The equation of state of the Kondo lattice model on the square lattice

Spin-½ electrons move on an infinite two-dimensional lattice. Each site i also has a localized spin ½, labelled i′. The bond vectors, in the lattice basis, are (1,0), (0,1). Each site has four bonds.

  H = −Σ_bonds t T_ij + Σ_sites J_K S_i·S_i′,

with T_ij = Σ_σ (c†_iσ c_jσ + h.c.), n_i = n_i↑ + n_i↓ and S_i the spin at i. Here t = 1 and J_K = 1.5. Let e(n) be the ground-state energy per site at n electrons per site. What do bounds on it prove about the chemical potential, the charge gap at n = 1 and phase separation?

Bounds are rounded outwards (lower ones down, upper ones up), the lines' intercepts down and trial values Φ up. Percentages come from the printed numbers.

Lower bounds come from Anderson's argument. In a symmetry-averaged state equivalent terms have equal means, so one cell of H − μ Σ n_i has the same mean as any cluster operator h with the same total coefficient for each type of term. That mean is at least the lowest level of h over all particle numbers. The coefficients are optimized on the sites 00 01 10, and then on 01 10 11 12 21, there with T_ij and S_i·S_j allowed on further pairs, in 2 s a point. Sites are named by position, so 10 is the site at (1,0). Upper bounds are from mean-field states or strips in matrix-product states of bond dimension up to 64. The gap between the two is given relative to the energy that the upper bound gains over uncorrelated sites, filled at random so as to minimize just the on-site terms.

At n = 1, with sites numbered from 1 as listed, the coefficients on three sites round to
  h = −2(T_12 + T_13)/2 + 1.5 S_1·S_1′.
With 0, 1, 2, … electrons the lowest levels are about 0.00, −2.08, −2.927, −2.927, −2.927, −2.08, 0.00. The proved minimum gives e ≥ −2.9270 = −2.927.

The table's other lower bounds, including all those on 5 sites, come from separate certificates that are not shown. Unless stated otherwise, what follows uses the better lower bound in each row. Each certificate holds at every density, as a line of slope μ below e(n).
n | lower bound, 3 sites | lower bound, 5 sites | upper bound | uncorrelated sites | gap | the better bound's line
1/4 | −1.180 | −1.110 | −0.831 | −0.281 | 51% | −0.199 − 3.646n
1/3 | −1.573 | −1.411 | −1.032 | −0.375 | 58% | −0.223 − 3.564n
1/2 | −2.160 | −1.822 | −1.339 | −0.563 | 62% | −1.078 − 1.489n
2/3 | −2.721 | −2.011 | −1.533 | −0.750 | 61% | −1.427 − 0.877n
3/4 | −2.825 | −2.075 | −1.590 | −0.844 | 65% | −1.586 − 0.652n
1 | −2.927 | −2.156 | −1.731 | −1.125 | 70% | −2.156
5/4 | −2.825 | −2.075 | −1.590 | −0.844 | 65% | −2.89 + 0.652n
Exactly, e(0) = 0 and e(2) = 0.

Since e is convex, its slopes on either side of n lie between those of any chords to a lower and a higher density. The best chords give:
  n = 1/4: μ ≥ (−1.110 − 0)/0.25 ≥ −4.44 and μ ≤ (−1.533 + 1.110)/(5/12) ≤ −1.01
  n = 1/3: μ ≥ (−1.411 − 0)/(1/3) ≥ −4.24 and μ ≤ (−1.731 + 1.411)/(2/3) ≤ −0.48
  n = 1/2: μ ≥ (−1.822 − 0)/0.5 ≥ −3.65 and μ ≤ (−1.731 + 1.822)/0.5 ≤ 0.19
  n = 2/3: μ ≥ (−2.011 + 0.831)/(5/12) ≥ −2.84 and μ ≤ (−1.590 + 2.011)/(7/12) ≤ 0.73
  n = 3/4: μ ≥ (−2.075 + 0.831)/0.5 ≥ −2.49 and μ ≤ (−1.590 + 2.075)/0.5 ≤ 0.97
  n = 1: μ ≥ (−2.156 + 1.339)/0.5 ≥ −1.64 and μ ≤ (0 + 2.156) ≤ 2.16
  n = 5/4: μ ≥ (−2.075 + 1.533)/(7/12) ≥ −0.93 and μ ≤ (0 + 2.075)/0.75 ≤ 2.77
The charge gap at n = 1, the jump of the slope, is at most 2.16 + 1.64 = 3.8. Chords cannot show that it is positive.

If two densities coexist, e is linear between them. That rules out these pairs, and any that enclose them:
  0 and 2/3: mixed with weights 5/8 and 3/8, they have energy at least −0.755, but e(1/4) ≤ −0.831;
  1/4 and 5/4: mixed with weights 7/12 and 5/12, they have energy at least −1.513, but e(2/3) ≤ −1.533;
  3/4 and 2: mixed with weights 3/5 and 2/5, they have energy at least −1.245, but e(5/4) ≤ −1.590.

At a given μ the density minimizes e − μn. A line a + sn and a trial value Φ of e − μn then require a + (s − μ)n ≤ Φ.
  At μ = −3 the state with n = 1/4 reaches −0.081, so n ≤ (−0.081 + 1.427)/(−0.877 + 3) ≤ 0.64.
  At μ = −2 the state with n = 1/3 reaches −0.365, so n ≥ (−0.365 + 0.199)/(−3.646 + 2) ≥ 0.10 and n ≤ (−0.365 + 2.156)/(0 + 2) ≤ 0.90.
  At μ = −1 the state with n = 2/3 reaches −0.866, so n ≥ (−0.866 + 0.199)/(−3.646 + 1) ≥ 0.25 and n ≤ (−0.866 + 2.890)/(0.652 + 1) ≤ 1.23.
  At μ = 0 the state with n = 1 reaches −1.731, so n ≥ (−1.731 + 1.078)/(−1.489) ≥ 0.43 and n ≤ (−1.731 + 2.890)/0.652 ≤ 1.78.